Temple's bound for an excited level of Be₂Li₂H₂¹⁵⁺ as a piece of the body-centred cubic lattice

Nuclei 1–6, of charges 3, 4, 1, 3, 1, 4, are fixed at (0,1,1), (1,0,2), (2,1,1), (2,3,1), (3,0,0) and (3,2,2), in units of 1.2/√3. An electron in ℝ³, at distances r₁, …, r₆ from them, has H = −½Δ − 3/r₁ − 4/r₂ − 1/r₃ − 3/r₄ − 1/r₅ − 4/r₆ in atomic units. We enclose the lowest level E that transforms like x+y under Cs, about the centroid, from a trial function's mean ⟨H⟩ and variance σ².

Bounds are rounded outwards (lower ones down, upper ones up), and gaps come from the printed numbers. Each basis's ⟨H⟩ and Eckart's numerator are rounded up, and ρ and Eckart's denominator down.

The point group Cs makes the sites within {1,4} and {2,6} equivalent. The distances, which the sums use unrounded, are
site | to 1 | to 2 | to 3 | to 4 | to 5 | to 6 | others' charge/distance, summed
1 | 0 | 1.2 | 1.39 | 1.96 | 2.30 | 2.30 | 7.76
2 | 1.2 | 0 | 1.2 | 2.30 | 1.96 | 1.96 | 7.19
3 | 1.39 | 1.2 | 0 | 1.39 | 1.2 | 1.2 | 11.8
5 | 2.30 | 1.96 | 1.2 | 2.30 | 0 | 1.96 | 7.53

All trial functions below have E's symmetry. If ρ is at most the next level of that symmetry, then ⟨(H−E)(H−ρ)⟩ ≥ 0, so E ≥ ⟨H⟩ − σ²/(ρ − ⟨H⟩) once ⟨H⟩ < ρ. Birman–Schwinger with N Sturmian shells on each of the 6 sites and a bounded tail certifies these floors under the first three such levels:
N | lowest | second | third | time
2 | −32.1 | −26.9 | −18.3 | 20 ms
4 | −20.7 | −16.1 | −11.2 | 30 ms
6 | −17.3 | −13.4 | −9.19 | 80 ms
8 | −16.1 | −12.6 | −8.73 | 0.4 s
11 | −15.60 | −12.32 | −8.645 | 4.5 s
So take ρ = −12.4.

As a first trial function u, add up
e^(−6rᵢ²) + e^(−40rᵢ²) for i = 1, and its negative for i = 4;
2e^(−1.2rᵢ²) + 10e^(−6rᵢ²) + 9e^(−40rᵢ²) for i = 2, and its negative for i = 6.
With T = −½Δ and V = T − H, normalized u has ⟨T⟩ = 7.40, ⟨V⟩ = 22.43, ‖Tu‖² = 204.9, 2⟨Tu,Vu⟩ = 635.6 and ⟨V²⟩ = 716.9. So ⟨H⟩ is in [−15.04, −15.03] and σ² = ‖Hu‖² − ⟨H⟩² ≈ 204.9 − 635.6 + 716.9 − 226.0, from unrounded integrals, is at most 60.4, which gives E ≥ −15.04 − 60.4/2.63 ≥ −38.1.

Now give each site Gaussians with exponents 0.12×2.5ʲ, j = 0–32 for s, 0–16 for p, 0–7 for d and 2–5 for f, and keep their combinations of that symmetry; the interval integrals take 16 s. Temple uses the Ritz vector, and Lehmann's bound is Temple's maximized over the basis, which grows in j or in angular momentum, whichever gives the smaller σ². The split is the percentage of σ² within 0.03 of a site, from 0.03 to 0.3, and beyond 0.3 (uncertified).
basis | size | ⟨H⟩ | σ² ≤ | split | Temple | Lehmann | its gap/(−E)
s, j≤4 | 10 | −14.26 | 60.6 | 35/55/10 | −46.9 | −40.4 | 171%
s, j≤7 | 16 | −15.16 | 51.4 | 84/15/1 | −33.8 | −28.1 | 85%
s, j≤11 | 24 | −15.18 | 11.2 | 92/2/6 | −19.3 | −18.7 | 23%
s, j≤16 | 34 | −15.189 | 1.87 | 60/5/35 | −15.86 | −15.82 | 4.1%
s, j≤21 | 44 | −15.189 | 0.870 | 14/12/74 | −15.51 | −15.46 | 1.8%
sp, j≤21 | 180 | −15.2716 | 0.167 | 65/3/32 | −15.330 | −15.327 | 0.36%
sp, j≤26 | 190 | −15.2716 | 0.0697 | 17/6/77 | −15.296 | −15.293 | 0.14%
spd, j≤26 | 302 | −15.27460 | 0.0171 | 65/5/30 | −15.2806 | −15.2801 | 0.036%
spd, j≤32 | 314 | −15.27460 | 0.00692 | 14/13/73 | −15.2771 | −15.2766 | 0.013%
spdf, j≤32 | 394 | −15.274732 | 0.00189 | 41/14/45 | −15.27539 | −15.27529 | 0.0037%
In the last row Temple's bound is 0.00189/2.87 ≈ 0.00066 under ⟨H⟩, and beats the Sturmian floor −15.60.

Raising the top exponent from 2861 to 279397 divides σ² by 6.0 and lifts Temple's bound by 3.4, while the unrounded ⟨H⟩ moves by 0.0001. A missing cusp costs variance in proportion to (charge × ψ)² at the site. The best ψ has |ψ| = 0.27 at {1,4}, |ψ| = 3.1 at {2,6}, |ψ| < 0.0001 at {3} and |ψ| < 0.0001 at {5}, which, counting every site, predicts shares of <1%, 100%, <1% and <1%; within 0.03 of the sites, the row s, j≤11 has <1%, 100%, <1% and <1%.

Leaving out some of the 394 functions moves the two unrounded bounds as follows:
left out | ⟨H⟩ rises by | Lehmann falls by
j>11 | 0.00013 | 2.7
exponents up to 0.3 | 2.8×10⁻⁶ | 2.3×10⁻⁵
p | 0.0086 | 0.057
d | 0.0022 | 0.011
f | 0.00013 | 0.0012
those on {1,4} | 0.013 | 0.0093
those on {2,6} | 2.0 | 6.7
those on {3} | 5.9×10⁻⁵ | 0.00056
those on {5} | 2.1×10⁻⁶ | 1.8×10⁻⁵

The second level's floor from N = 4, −16.1, is under E itself and can't serve as ρ. With ρ = −13.4 from N = 6, Temple's last gap would be 0.0010 in place of 0.00066. Lehmann's method with two levels under ρ = −8.65 gives E ≥ −15.27498. Its floor for the second level of this symmetry, with the second Ritz value, puts that level in [−12.14882, −12.14850], which is [3.12591, 3.12648] above E. By Eckart's inequality, at most (⟨H⟩ − E)/(ρ − E) ≤ 0.00025/2.87 ≤ 8.8×10⁻⁵ of the last Ritz vector's squared norm lies outside the true state. Altogether −15.27498 ≤ E ≤ −15.274732.